A particle in a polyiamond of 36 triangles

·· ·· ·· ▼A ▲B ▼C ▲D ·· ▲E ··
·· ▲F ▼G ▲H ▼I ▲J ▼K ▲L ▼M ··
▲N ▼O ▲P ▼Q ▲R ▼S ▲T ▼U ▲V ··
·· ▲W ▼X ▲Y ▼Z ▲a ▼b ▲c ▼d ▲e
·· ·· ·· ▼f ▲g ▼h ▲i ▼j ·· ··

These equilateral triangles of side 1 are joined along their common edges. Bound the lowest eigenvalue λ₁ of the continuum −∇² with hard walls. How fast do the bounds converge?

Bounds are rounded outwards (lower ones down, upper ones up), and the tabulated levels μ are rounded down. Gaps and errors come from the printed numbers.

The area is 9√3, so Faber–Krahn gives λ₁ ≥ 1.165. Along the three lattice directions, chord lengths ℓ are at most (5, 5, 5) in T and b; (5, 5, 4) in S, U and a; (5, 4, 4) in I, J, L, P, Q, R, X, Y and Z. Each chord costs at least π²/ℓ², |∇ψ|² is 2/3 of the three squared derivatives' sum, and no triangle, listed or not, has a smaller Σ1/ℓ² than the first, so λ₁ ≥ (2π²/3)(1/25 + 1/25 + 1/25) ≥ 0.7895.

Crouzeix–Raviart functions are linear on each triangle and match only at edge midpoints. Their lowest level μ obeys μu = 16u − 4s, where s sums u over the other edges of an edge's two triangles. By Collatz–Wielandt, the largest s/u for any positive u on the 44 inner edges bounds μ from below:

edge | u | s | s/u ≤
AB | 20 | 24 + 50 = 74 | 3.700
BC | 24 | 20 + 50 + 17 = 87 | 3.625
BI | 50 | 20 + 24 + 64 + 74 = 182 | 3.640
CD | 17 | 24 + 37 = 61 | 3.589
DK | 37 | 17 + 68 + 51 = 136 | 3.676
EM | 9 | 31 | 3.445
FG | 17 | 22 + 41 = 63 | 3.706
FO | 22 | 17 + 18 + 44 = 79 | 3.591
GH | 41 | 17 + 64 + 71 = 152 | 3.708
HI | 64 | 50 + 41 + 71 + 74 = 236 | 3.688
HQ | 71 | 41 + 64 + 69 + 89 = 263 | 3.705
IJ | 74 | 50 + 64 + 68 + 90 = 272 | 3.676
JK | 68 | 37 + 74 + 90 + 51 = 252 | 3.706
JS | 90 | 74 + 68 + 98 + 92 = 332 | 3.689
KL | 51 | 37 + 68 + 31 + 53 = 189 | 3.706
LM | 31 | 9 + 51 + 53 = 113 | 3.646
LU | 53 | 51 + 31 + 72 + 41 = 195 | 3.680
NO | 18 | 22 + 44 = 66 | 3.667
OP | 44 | 22 + 18 + 69 + 52 = 161 | 3.660
PQ | 69 | 71 + 44 + 52 + 89 = 256 | 3.711
PX | 52 | 44 + 69 + 28 + 51 = 192 | 3.693
QR | 89 | 71 + 69 + 98 + 91 = 329 | 3.697
RS | 98 | 90 + 89 + 91 + 92 = 362 | 3.694
RZ | 91 | 89 + 98 + 70 + 79 = 336 | 3.693
ST | 92 | 90 + 98 + 72 + 81 = 341 | 3.707
TU | 72 | 53 + 92 + 81 + 41 = 267 | 3.709
Tb | 81 | 92 + 72 + 75 + 61 = 300 | 3.704
UV | 41 | 53 + 72 + 26 = 151 | 3.683
Vd | 26 | 41 + 37 + 17 = 95 | 3.654
WX | 28 | 52 + 51 = 103 | 3.679
XY | 51 | 52 + 28 + 70 + 38 = 188 | 3.687
YZ | 70 | 91 + 51 + 38 + 79 = 259 | 3.700
Yf | 38 | 51 + 70 + 18 = 139 | 3.658
Za | 79 | 91 + 70 + 75 + 57 = 293 | 3.709
ab | 75 | 81 + 79 + 57 + 61 = 278 | 3.707
ah | 57 | 79 + 75 + 28 + 28 = 210 | 3.685
bc | 61 | 81 + 75 + 37 + 31 = 224 | 3.673
cd | 37 | 26 + 61 + 31 + 17 = 135 | 3.649
cj | 31 | 61 + 37 + 16 = 114 | 3.678
de | 17 | 26 + 37 = 63 | 3.706
fg | 18 | 38 + 28 = 66 | 3.667
gh | 28 | 57 + 18 + 28 = 103 | 3.679
hi | 28 | 57 + 28 + 16 = 101 | 3.608
ij | 16 | 31 + 28 = 59 | 3.688

So μ ≥ 16 − 4×256/69 = 80/69, from PQ. Liu's bound 1/λ₁ ≤ 1/μ + (0.1893h)² allows for what such functions miss on triangles of side h. With h = 1 it gives λ₁ ≥ 1.113. From above, take a continuous piecewise linear ψ with these values on the lattice with h = 1/2, where dots lie on the wall:

             ·   ·   ·   ·   ·       ·
               ·   2   4   3   ·   ·   ·
         ·   ·   ·   7   8   6   ·   1   ·
       ·   3   6  10  13  12   8   3   ·
     ·   3   8  12  16  17  14   8   ·
   ·   2   6  12  17  19  18  14   7   ·
 ·   ·   ·   8  14  18  19  16  11   5   ·
       ·   3   8  13  16  16  12   7   2   ·
     ·   ·   ·   7  11  12  10   6   ·   ·   ·
               ·   4   6   6   4   ·
                 ·   ·   ·   ·   ·

With Σψ² = 5987 and Σψψ′ = 16355 over neighbouring pairs, λ₁ ≤ 32(17961 − 16355)/(17961 + 16355) ≤ 1.498. On finer meshes, the same two methods give:

h | edges | μ | lower | upper | gap/upper | time
1/2 | 196 | 1.3338 | 1.3180 | 1.4890 | 11% | 20 ms
1/4 | 824 | 1.373625 | 1.36941 | 1.43128 | 4.3% | 40 ms
1/8 | 3376 | 1.38925 | 1.38817 | 1.41156 | 1.7% | 90 ms
1/16 | 13664 | 1.395464 | 1.395191 | 1.404362 | 0.65% | 1.1 s (also bounding λ₂ to λ₅)

Given λ₂ ≥ 3.35 from the last mesh, Lehmann–Goerisch with 2985 quartic functions narrows this to 1.399735 ≤ λ₁ ≤ 1.399770.

Against λ₁ ≈ 1.399753, halving h divides the lower bound's error by 2.69, 2.62 and 2.54 in turn, and the upper bound's by 2.83, 2.67 and 2.56. The widest corners are 300°, where ψ grows as r^(3/5), so the factor should tend to 2^(6/5) = 2.30 rather than 4.